Slowest relaxation of a stirred mixture of 5 species

N particles react by
A + B ⇌ 2B, k = 9 forward, 6 back
A + C ⇌ A + D, k = 2 forward, 4 back
A + D ⇌ B + C, k = 3 forward, 1 back
A + E ⇌ B + E, k = 6 forward, 4 back
B + C ⇌ B + D, k = 3 forward, 6 back
B + E ⇌ C + D, k = 4 forward, 18 back
C + E ⇌ D + E, k = 3 forward, 6 back
at rates k·nn′/N, or k·n(n − 1)/N for like reactants. Bound the master equation's least nonzero decay rate Δ, over all compositions, as N → ∞.

All bounds are rounded outwards (lower ones down, upper ones up). The percentage width comes from the printed bounds.

Write dp/dt = −Hp/N. Detailed balance holds at A:B:C:D:E = 2:3:2:1:3, so H is similar to a sum of positive terms hᵢⱼ, one for each pair of particles. It conserves n(C) + n(D) + 2n(E). Two particles: H = [[9,−12], [−9,12]] on AB,BB; H = [[2,−4,0,0], [−2,7,−1,0], [0,−3,4,−6], [0,0,−3,6]] on AC,AD,BC,BD; H = [[6,−4,0], [−6,8,−18], [0,−4,18]] on AE,BE,CD; H = [[3,−6], [−3,6]] on CE,DE; and H = 0 on any other pair. So a pair term has norm at most 23.212.

Upper bounds. The fractions obey a′ = −9ab − 3ad − 6ae + 6b² + bc + 4be, b′ = 9ab + 3ad + 6ae − 6b² − bc − 8be + 18cd, c′ = −2ac + 7ad − 4bc + 6bd + 4be − 18cd − 3ce + 6de, d′ = 2ac − 7ad + 4bc − 6bd + 4be − 18cd + 3ce − 6de, e′ = −4be + 18cd. Near an equilibrium, linear observables are eigenfunctions up to an error of order 1/√N, so each nonzero eigenvalue x of the linearized dynamics is at least Δ. Among the species present, its matrix is minus the Jacobian. For absent species it is instead minus the rate matrix of one such particle in that background, which counts as lost when a reaction leaves two of them. A search for equilibria with low x gave these examples. By composition A:B:C:D:E,
1:0:0:0:0 has [[0,0,0,0,0], [0,9,0,0,0], [0,0,2,−4,0], [0,0,−2,7,0], [0,0,0,0,6]], x(x − 6)(x − 9)(x² − 9x + 6) = 0, so Δ ≤ (9 − √57)/2 ≤ 0.7251.
0:0:1:0:0 has [[2,0,0,0,0], [0,4,0,0,0], [0,0,0,0,0], [0,0,0,18,0], [0,0,0,0,3]], x(x − 2)(x − 3)(x − 4)(x − 18) = 0, so Δ ≤ 2.
0:0:0:0:1 has [[6,−4,0,0,0], [−6,8,0,0,0], [0,0,3,−6,0], [0,0,−3,6,0], [0,0,0,0,0]], x²(x − 2)(x − 9)(x − 12) = 0, so Δ ≤ 2.
2:3:0:0:0 has [[27,−18,0,0,0], [−27,18,0,0,0], [0,0,16,−32,0], [0,0,−16,32,0], [0,0,0,0,12]]/5, x²(5x − 12)(x − 9)(5x − 48) = 0, so Δ ≤ 12/5.
2:3:12:6:108 has [[693,−462,−3,6,0], [−693,894,−105,−222,12], [−18,−420,448,−464,−12], [18,−444,−232,896,−12], [0,432,−108,−216,12]]/131, so Δ ≤ 3.298.
2:3:4:2:12 has [[105,−70,−3,6,0], [−105,118,−33,−78,12], [−6,−44,88,−32,−12], [6,−52,−16,176,−12], [0,48,−36,−72,12]]/23, x²(12167x³ − 263971x² + 1777854x − 3722328) = 0, so Δ ≤ 4.253.

Lower bounds. H² sums products of pair terms that coincide (≥ 0), share one particle (T) or are disjoint (R ≥ 0). If T + tR ≥ κH for n particles and some fixed t, averaging over the n-subsets of N particles gives T + tR(n − 3)/(N − 3) ≥ κH(N − 2)/(n − 2). For large N the left side is at most H², so Δ ≥ κ/(n − 2). For n = 3, κ is the least generalized eigenvalue away from the zero mode. On the worst classes of connected states on which H acts:
AAC,AAD,ABC,ABD,BBC,BBD: H = [[4,−8,0,0,0,0], [−4,14,−1,0,0,0], [0,−6,15,−10,−12,0], [0,0,−5,22,−2,−12], [0,0,−9,−3,20,−12], [0,0,0,−9,−6,24]], T = [[24,−72,4,0,0,0], [−36,114,−18,4,12,0], [12,−108,151,−238,−156,264], [0,12,−119,345,70,−288], [0,54,−117,105,260,−372], [0,0,99,−216,−186,396]], 130κ⁵ − 5782κ⁴ + 82681κ³ − 441466κ² + 556167κ + 794142 = 0, κ = −0.8152
AAE,ABE,ACC,ACD,ADD,BBE,BCC,BCD,BDD: H = [[12,−4,0,0,0,0,0,0,0], [−12,23,0,−18,0,−20,0,0,0], [0,0,4,−4,0,0,0,0,0], [0,−4,−4,27,−8,0,−2,0,0], [0,0,0,−2,14,0,0,−1,0], [0,−15,0,0,0,28,0,−18,0], [0,0,0,−3,0,0,8,−6,0], [0,0,0,0,−6,−8,−6,28,−12], [0,0,0,0,0,0,0,−3,12]], T = [[72,−84,0,0,0,80,0,0,0], [−252,540,72,−432,144,−656,36,288,0], [0,16,8,−88,32,0,0,0,0], [0,−96,−88,371,−256,80,−48,10,0], [0,8,8,−64,98,8,10,−31,0], [180,−492,0,270,108,656,108,−540,216], [0,12,0,−72,60,48,32,−156,72], [0,96,0,15,−186,−240,−156,519,−360], [0,0,0,0,0,24,18,−90,72]], κ = −8.662
AEE,BEE,CCE,CDE,DDE: H = [[12,−8,0,0,0], [−12,16,0,−18,0], [0,0,6,−6,0], [0,−8,−6,27,−12], [0,0,0,−3,12]], T = [[120,−112,0,72,0], [−168,176,108,−306,216], [0,48,18,−144,72], [48,−136,−144,468,−360], [0,24,18,−90,72]], κ⁴ − 23κ³ − 12κ² + 1566κ − 1620 = 0, κ = −7.788
That proves nothing.
For n = 4, t = 1, κ is the least generalized eigenvalue away from the zero mode. On the classes of connected states on which H acts:
AAAB,AABB,ABBB,BBBB: H = [[27,−12,0,0], [−27,48,−36,0], [0,−36,63,−72], [0,0,−27,72]], T + R = [[486,−648,432,0], [−1458,2916,−3240,2592], [972,−3240,5886,−8208], [0,972,−3078,5616]], (κ − 42)(κ² − 105κ + 486) = 0, κ = 4.853
the 8 states connected to AAAC: κ = −0.3290
the 13 states connected to AAAE: κ = −7.084
the 14 states connected to AACE: κ = −3.612
the 12 states connected to AAEE: κ = −5.155
the 8 states connected to ACEE: κ = −2.842
AEEE,BEEE,CCEE,CDEE,DDEE: H = [[18,−12,0,0,0], [−18,24,0,−18,0], [0,0,12,−12,0], [0,−12,−12,36,−24], [0,0,0,−6,24]], T + R = [[360,−336,0,144,0], [−504,528,216,−612,432], [0,144,180,−468,288], [144,−408,−468,1242,−1224], [0,72,72,−306,504]], κ⁴ − 64κ³ + 1023κ² − 216κ − 47952 = 0, κ = −5.730
CEEE,DEEE: H = [[9,−18], [−9,18]], T + R = [[162,−324], [−162,324]], κ = 18
That proves nothing.

Lower bounds on Δ as n grows. Knabe's version uses only the n-particle gap ε and the pair term's norm, and the other columns are κ/(n − 2):
n | largest matrix | gap ε of H ≥ | Knabe (ε − 23.212)/(n − 2) | t = 0 | t = 1 | t = 100 | seconds
3 | 9 | 1.676 | none | fails (≈ −8.7) | fails (≈ −8.7) | fails (≈ −8.7) | 0.03
4 | 14 | 2.268 | none | fails (≈ −4.5) | fails (≈ −3.5) | fails (≈ −0.90) | 0.05
5 | 23 | 2.914 | none | fails (≈ −2.8) | fails (≈ −1.7) | 0.649 | 0.07
7 | 46 | 4.301 | none | fails (≈ −1.2) | fails (≈ −0.17) | 0.709 | 0.1
10 | 105 | 6.463 | none | fails (≈ −0.16) | 0.600 | 0.7187 | 0.3
15 | 287 | 10.09 | none | 0.610 | 0.658 | 0.7215 | 3

So 0.7215 ≤ Δ ≤ 0.7251, a width of 0.50% of the upper bound. A worst state (uncertified) at n = 15, t = 100 has mean composition 93:≈0:6:1:≈0%, against 100:0:0:0:0% for the best equilibrium above.